Diffusion coefficient of a lattice gas whose particles have two internal states

Each site of an infinite chain is empty (0) or holds one particle, in state X or Y. Strings of adjacent sites change at these rates:
X0 ⇌ 0X: 2 both ways
Y0 ⇌ 0Y: 1 both ways
XY ⇌ YX: 2 both ways
X ⇌ Y: 1/2 both ways
XX ⇌ YY: 1 both ways
In equilibrium the sites are independent, and 0, X, Y have probabilities 1/2, 1/4, 1/4. Particles are conserved, so there is no gap: if nothing else is conserved, hydrodynamics predicts that a wave of small wave number k relaxes at the rate Dk². Bound the Green–Kubo coefficient D.

Bounds are rounded outwards (lower ones down, upper ones up). Percentages come from the printed bounds, and the one after “at least” is rounded down.

The density is 1/2, and the particle number's variance per site is χ = 1/4. By the Varadhan–Spohn formula, Dχ is the infimum of ΣPc(d + δG)². The sum is over the forward moves, of probability P, rate c and particle displacement d, and δG is the change in any weighted count G of local patterns. G = 0 gives Dχ ≤ (1/8)(2) + (1/8) = 3/8, so D ≤ 3/2.

Upper bounds. Let N count a pattern, with * for any site. Scaling one count optimally removes b²/A, where b = ΣPc·d·δG and A = ΣPc·δG². For G = N(XY) − N(YX), the flux Pc splits by (d, δG), apart from (0, 0), as (0, −2): 1/32, (0, −1): 7/64, (0, 1): 3/64, (1, −2): 1/128, (1, −1): 3/64, (1, 0): 27/128, (1, 1): 3/32, (1, 2): 1/64. The distinct gains from a pattern of up to 3 sites that contains no 0, alone or less its mirror image:
G | b | A | D ≤
N(XY) | 1/32 | 31/128 | 1.484
N(XXY) | 1/128 | 187/2048 | 1.498
N(XY) − N(YX) | 1/16 | 33/64 | 1.470
N(XXY) − N(YXX) | 1/64 | 145/1024 | 1.494
Together, N(XY) − N(YX) and N(X*Y) − N(Y*X) have A = [[33,−11], [−11,34]]/64 and b = (1/16, 0). The weights −A⁻¹b = (−0.136, −4/91) remove b·A⁻¹b, and give D ≤ 1.467.

Lower bounds. Take other reversible rates a, of either sign, on the same moves, such that forward minus backward rates in a window equal h(window less its last site) − h(window less its first). Then ΣPa·δG = 0 for every G, and Cauchy–Schwarz gives Dχ ≥ (ΣPad)²/Σ(Pa²/c).
With each rule padded to 2 sites (an odd extra site goes on the right), take a = 3 for X0→0X, 2 for Y0→0Y, 1 for XY→YX, and otherwise 0. Then h = 3[X] + 2[Y], where brackets test a pattern. So Dχ ≥ (5/8)²/(35/32), and D ≥ 10/7.
With each rule padded to 3 sites (an odd extra site goes on the right), take a = 26 for X00→0X0, 26 for X0X→0XX, 26 for X0Y→0XY, 16 for Y00→0Y0, 16 for Y0X→0YX, 16 for Y0Y→0YY, 7 for XY0→YX0, 5 for XYX→YXX, 5 for XYY→YXY, 2 for 0XX→0YX, 2 for 0XY→0YY, −1 for XX0→XY0, −1 for XXX→XYX, −1 for XXY→XYY, −1 for YX0→YY0, −1 for YXX→YYX, −1 for YXY→YYY, −1 for XX0→YY0, 1 for XXX→YYX, 1 for XXY→YYY, and otherwise 0. Then h = 26[X*] − 2[XX] − 2[XY] + 16[Y*] + 2[YX] + 2[YY]. So Dχ ≥ (21/4)²/(2439/32), and D ≥ 392/271.

Optimizing over all patterns, or all such rates, within a window:
sites | independent choices of a | D ≥ | D ≤ | seconds
2 | 3 | 1.432 | 1.4697 | <0.01
3 | 7 | 1.447 | 1.4659 | 0.01
4 | 24 | 1.4593 | 1.4652 | 0.2
5 | 68 | 1.4623 | 1.4651 | 1
6 | 209 | 1.4640 | – | 2

So 1.4640 ≤ D ≤ 1.4651, a width of 0.075% of the upper bound. The uncorrelated estimate G = 0 is too high by at least 2.3%. With the same rates at other densities (a on 5 sites, G on 4):
density | bound from G = 0 | D ≥ | D ≤
1/10 | 1.500 | 1.491 | 1.493
1/4 | 1.500 | 1.479 | 1.482
3/4 | 1.500 | 1.447 | 1.451
9/10 | 1.500 | 1.438 | 1.442